Free energy of the Ising model with couplings of both signs on the Lieb lattice with two types of bond

The infinite Lieb lattice has sites A, B and C in each cell (x,y). With a bare letter meaning cell 0, the bonds of type 1 are the translates of A–B, A–B(−1,0) and A–C; those of type 2 are the translates of A–C(0,−1). Each site has a spin + or −, and δᵢⱼ is 1 for equal spins and 0 otherwise. The Boltzmann weight has a factor (3/5)^δᵢⱼ for each bond of type 1 and 3^δᵢⱼ for each bond of type 2. Up to a shift of the energy's zero, that is H = −ΣJσᵢσⱼ with βJ₁ = −0.255 and βJ₂ = 0.549. Z sums these weights on a box of N sites with free boundaries. Bound p = lim (ln Z)/N, which is −βf per site.

Bounds are rounded outwards (lower ones down, upper ones up). Gaps and percentages come from the printed numbers.

The best product state found is uniform. By Gibbs–Bogoliubov, p is at least any state's entropy plus its mean log weight, here ln 2 + (1/2) ln(3/5) + (1/6) ln 3, so p ≥ 0.6208.

Order the sites by y, then x, then letter, and write the weight as a product of one factor W per site, which depends on that site and on a few earlier ones, its shield. Summing over the last site turns its W into a number R(shield), and so on backwards, so each site multiplies Z by between min R and max R. Moving a positive factor from some sites in one W to their translates in another leaves p unchanged, and can make R more even. Each site is numbered 0, and its shield 1, 2, … is the first k of its list, but always includes those before the semicolon, with which it interacts.
A: B(−1,0), C(0,−1); C(1,−1), C(−1,0), C(2,−1), C(−2,0), C(3,−1), C(−3,0), C(4,−1), C(−4,0), C(5,−1)
B: A; C(1,−1), C(2,−1), C(3,−1), C(−1,0), C(4,−1), C(−2,0), C(5,−1), C(−3,0), C(6,−1), C(−4,0)
C: A; C(−1,0), C(1,−1), B, C(−2,0), C(2,−1), C(−3,0), C(3,−1), C(−4,0), C(4,−1), C(−5,0)
Shield states are listed up to reversing all spins.

With nothing moved, only the sites that interact with site 0 matter.
A: W = (3/5)^δ₀₁ · 3^δ₀₂, so R(++) = 9/5 + 1 = 14/5, R(+−) = 3/5 + 3 = 18/5.
B: W = (3/5)^δ₀₁, and R = 3/5 + 1 = 8/5 always.
C: W = (3/5)^δ₀₁, and R = 3/5 + 1 = 8/5 always.
Hence 14/5 × 8/5 × 8/5 ≤ e^(3p) ≤ 18/5 × 8/5 × 8/5, and 0.656 ≤ p ≤ 0.741.

At k = 2, move factors from 1,2 of A to 0,2 of B.
A: W = (3/5)^δ₀₁ · 3^δ₀₂ · (9/7)^δ₁₂, and R = 81/35 + 9/7 = 18/5 always.
B: W = (3/5)^δ₀₁ · (7/9)^δ₀₂, so R(++) = 7/15 + 1 = 22/15, R(+−) = 3/5 + 7/9 = 62/45.
C: W = (3/5)^δ₀₁, and R = 3/5 + 1 = 8/5 always.
Hence 18/5 × 62/45 × 8/5 ≤ e^(3p) ≤ 18/5 × 22/15 × 8/5, and 0.690 ≤ p ≤ 0.712.

At k = 3, move factors from 1,2 of A to 0,2 of B; 1,3 of A to 0,3 of B; 2,3 of A to 2,0 of C and 1,2 of B to 0,3 of A.
A: W = (3/5)^δ₀₁ · 3^δ₀₂ · (9/7)^δ₁₂ · (85/84)^δ₁₃ · (34/35)^δ₂₃ · (17/16)^δ₀₃, so R(+++) = 2.41711 + 1.26385 ≈ 3.6810, R(++−) = 2.3143 + 1.3661 = 3.6804, R(+−+) = 0.6451 + 3.0357 = 3.6808, R(+−−) = 0.5829 + 3.0964 = 3.6793.
B: W = (3/5)^δ₀₁ · (7/9)^δ₀₂ · (84/85)^δ₀₃ · (16/17)^δ₁₂, so R(+++) = 0.4340 + 0.9412 = 1.3752, R(++−) = 0.4392 + 0.9301 = 1.3693, R(+−+) = 0.5929 + 0.7778 = 1.3707, R(+−−) = 0.6000 + 0.7686 = 1.3686.
C: W = (3/5)^δ₀₁ · (35/34)^δ₀₂, so R(+++) = R(++−) = 21/34 + 1 = 55/34, R(+−+) = R(+−−) = 3/5 + 35/34 = 277/170.
Hence, rounding outwards, 3.6792 × 1.3686 × 55/34 ≤ e^(3p) ≤ 3.6810 × 1.3753 × 277/170, and 0.6991 ≤ p ≤ 0.7034.

Next, arbitrary moved factors are optimized for each side separately, the lower one by a local search. The upper bound is then the Markov entropy decomposition, which replaces the entropy per site by that of a site given its shield. Gaps are relative to Δ = p − 0.6208, the gain over uniformly random states, which is 0.0803 at the midpoint of the best bounds.
k | shield states | p ≥ | p ≤ | gap/Δ | time
1 | 4 | 0.656 | 0.741 | 106% | 0.05 s
2 | 6 | 0.690 | 0.712 | 27% | 0.07 s
3 | 12 | 0.6994 | 0.7029 | 4.4% | 0.07 s
4 | 24 | 0.7005 | 0.7016 | 1.4% | 0.1 s
5 | 48 | 0.70095 | 0.70120 | 0.31% | 0.1 s
7 | 192 | 0.701065 | 0.701082 | 0.021% | 0.1 s
9 | 768 | 0.7010728 | 0.7010741 | 0.0016% | 0.5 s
11 | 3,072 | 0.701073400 | 0.701073481 | 0.00010% | 11 s

Adding C(1,−1) for A, C(2,−1) for B and C(1,−1) for C at k = 3 divides the gap by 6.3, while adding C(−1,0) for A, C(3,−1) for B and B for C at k = 4 removes 69% of it. The Bethe approximation, 0.701053, lies 0.025% of Δ below the best lower bound. At k = 7, the upper bound is 0.741 with nothing moved, no better with one-site factors, 0.701091 with pairs, no better with triples and 0.701082 with four-site factors, as with all factors.

The local distribution that attains the k = 11 upper bound has, uncertified, ⟨δᵢⱼ⟩ = 0.375 on type 1 and ⟨δᵢⱼ⟩ = 0.750 on type 2, against 0.500 and 0.500 in the product state. With the weight 3^(δᵢⱼ) changed to w^(δᵢⱼ), w = 500/167 gives p ≤ 0.700574042 and w = 1503/500 gives p ≤ 0.701573170. As p is convex in ln w, with slope (1/3)⟨δᵢⱼ⟩ on type 2, chords to p ≥ 0.701073400 prove 0.74978 ≤ ⟨δᵢⱼ⟩ ≤ 0.75041, averaged over bonds of type 2.